Weighted Anderson clusters for the spin-½ Heisenberg four-leg ladder

Each cell n ∈ ℤ has spins aₙ, bₙ, cₙ and dₙ of length ½ (ħ = 1), and

H = Σₙ [aₙ·aₙ₊₁ + bₙ·bₙ₊₁ + cₙ·cₙ₊₁ + dₙ·dₙ₊₁ + aₙ·bₙ + bₙ·cₙ + cₙ·dₙ].

Bound the ground-state energy per cell, e, by sharing each coupling among its copies in a finite cluster, equally and then optimally.

Gaps and percentage ranges come from the printed, rounded bounds, and the ranges are rounded outwards (lower ends down, upper ends up).

If the translates of K add up to H, then e is at least K's lowest level. All bounds are verified and rounded outwards. On the consecutive sites a₁, b₁, c₁, d₁, a₂, b₂, c₂, d₂ (written a₁…d₂), equal shares give

K = a₁·a₂ + b₁·b₂ + c₁·c₂ + d₁·d₂ + (1/2) (a₁·b₁ + a₂·b₂ + b₁·c₁ + b₂·c₂ + c₁·d₁ + c₂·d₂).

The sectors of K begin at −3.3341 for total spin 0 (14 multiplets), −2.581 for 1 (28), −1.548 for 2 (20), −0.104 for 3 (7) and 1.75 for 4 (1). So e ≥ −3.335.

On a₁…b₃, equal shares give

K = (1/2) (a₁·a₂ + a₂·a₃ + b₁·b₂ + b₂·b₃ + b₁·c₁ + b₂·c₂ + c₁·d₁ + c₂·d₂) + c₁·c₂ + d₁·d₂ + (1/3) (a₁·b₁ + a₂·b₂ + a₃·b₃).

The lowest sectors of K begin at −3.063 for total spin 0 (42 multiplets), −2.783 for 1 (90), −2.099 for 2 (75) and −1.165 for 3 (35). So e ≥ −3.063.

The lowest multiplet has ⟨a₁·a₂⟩ = −0.483 and ⟨a₂·a₃⟩ = −0.434; ⟨b₁·b₂⟩ = −0.439 and ⟨b₂·b₃⟩ = −0.408; ⟨a₁·b₁⟩ = −0.42, ⟨a₂·b₂⟩ = −0.27 and ⟨a₃·b₃⟩ = −0.51; ⟨b₁·c₁⟩ = −0.261 and ⟨b₂·c₂⟩ = −0.240. To first order, moving part of a positive coupling to a copy with a higher mean raises the level, though the joint optimum need not follow this for every copy. Optimizing and rounding gives

K = 0.6 a₁·a₂ + 0.4 a₂·a₃ + 0.6 b₁·b₂ + 0.4 b₂·b₃ + c₁·c₂ + d₁·d₂ + 0.1 a₁·b₁ + a₂·b₂ − 0.1 a₃·b₃ + 0.3 b₁·c₁ + 0.7 b₂·c₂ + 0.4 c₁·d₁ + 0.6 c₂·d₂.

The lowest sectors of K begin at −2.978 for total spin 0, −2.973 for 1, −2.565 for 2 and −1.657 for 3. So e ≥ −2.978. This cluster's −2.973 in the table below uses the shares before rounding.

Matrix-product states of bond dimension χ give e ≤ −2.028 (χ = 2), −2.258 (χ = 4), −2.385 (χ = 8), −2.451 (χ = 16), −2.466 (χ = 32) and −2.471 (χ = 48). For 10 of the 24 clusters tried, picked by their results, the table has the lower bound with equal shares, that level's total spin, and the bound with optimized shares. A gap is the distance to −2.471 as a fraction of |e| ≈ 2.471.

cluster | spins | states | equal shares | total spin | gap | optimized | gap | time
a₁…d₂ | 8 | 256 | −3.335 | 0 | 35% | −3.335 | 35% | 0.02 s
a₁…a₃ | 9 | 512 | −3.108 | ½ | 26% | −3.103 | 26% | 0.08 s
a₁…b₃ | 10 | 1024 | −3.063 | 0 | 24% | −2.973 | 20% | 0.1 s
b₁…c₃ | 10 | 1024 | −3.075 | 0 | 24% | −2.982 | 21% | 0.1 s
c₁…d₃ | 10 | 1024 | −3.063 | 0 | 24% | −2.973 | 20% | 0.1 s
d₁…a₄ | 10 | 1024 | −2.893 | 1 | 17% | −2.883 | 17% | 0.06 s
c₁…a₄ | 11 | 2048 | −2.845 | ½ | 15% | −2.767 | 12% | 0.2 s
b₁…a₄ | 12 | 4096 | −2.714 | 1 | 9.8% | −2.646 | 7.1% | 0.3 s
a₁…a₄ | 13 | 8192 | −2.728 | ½ | 10% | −2.626 | 6.3% | 0.7 s
d₁…a₅ | 14 | 16384 | −2.724 | 0 | 10% | −2.618 | 5.9% | 2 s

So −2.618 ≤ e ≤ −2.471. The lower bound comes from the row d₁…a₅, whose shares are listed below.

On d₁…a₅, the rounded shares below, listed from left to right, prove e ≥ −2.618. At the optimum, some state of the lowest level gives all copies of a term one mean. The means are uncertified.

term | copies' means at equal shares | new shares | common mean at the optimum | trial state
aₙ·aₙ₊₁ | −0.52, −0.29, −0.58 | 0.33, 0.5, 0.17 | −0.419 | −0.367
bₙ·bₙ₊₁ | −0.40, −0.42 | 0.49, 0.51 | −0.379 | −0.323
cₙ·cₙ₊₁ | −0.42, −0.40 | 0.51, 0.49 | −0.379 | −0.323
dₙ·dₙ₊₁ | −0.58, −0.29, −0.52 | 0.17, 0.5, 0.33 | −0.419 | −0.367
aₙ·bₙ | −0.38, −0.31, −0.29 | 0.04, 0.78, 0.18 | −0.354 | −0.392
bₙ·cₙ | −0.36, −0.25, −0.36 | 0.05, 0.9, 0.05 | −0.313 | −0.309
cₙ·dₙ | −0.29, −0.31, −0.38 | 0.18, 0.78, 0.04 | −0.354 | −0.392

The classical energy is −1.75, so fluctuations deepen it by 41.2 to 49.6%. Linear spin-wave theory gives −2.4098, above [−2.618, −2.471].

With coupling J on cₙ·dₙ, the cluster a₁…b₃ has these rounded best shares. The upper bounds use χ ≤ 16.

J | equal-share bound | shares of aₙ·aₙ₊₁ | bₙ·bₙ₊₁ | aₙ·bₙ | bₙ·cₙ | cₙ·dₙ | e ≥ | e ≤
0.25 | −2.960 | 0.6, 0.4 | 0.5, 0.5 | 0.1, 1, −0.1 | 0.3, 0.7 | 0.1, 0.15 | −2.872 | −2.241
0.5 | −2.979 | 0.6, 0.4 | 0.5, 0.5 | 0.1, 1, −0.1 | 0.3, 0.7 | 0.2, 0.3 | −2.891 | −2.292
1.5 | −3.213 | 0.6, 0.4 | 0.6, 0.4 | 0.1, 1, −0.1 | 0.3, 0.7 | 0.6, 0.9 | −3.129 | −2.678
2 | −3.423 | 0.6, 0.4 | 0.6, 0.4 | 0.1, 1, −0.1 | 0.3, 0.7 | 0.7, 1.3 | −3.341 | −2.960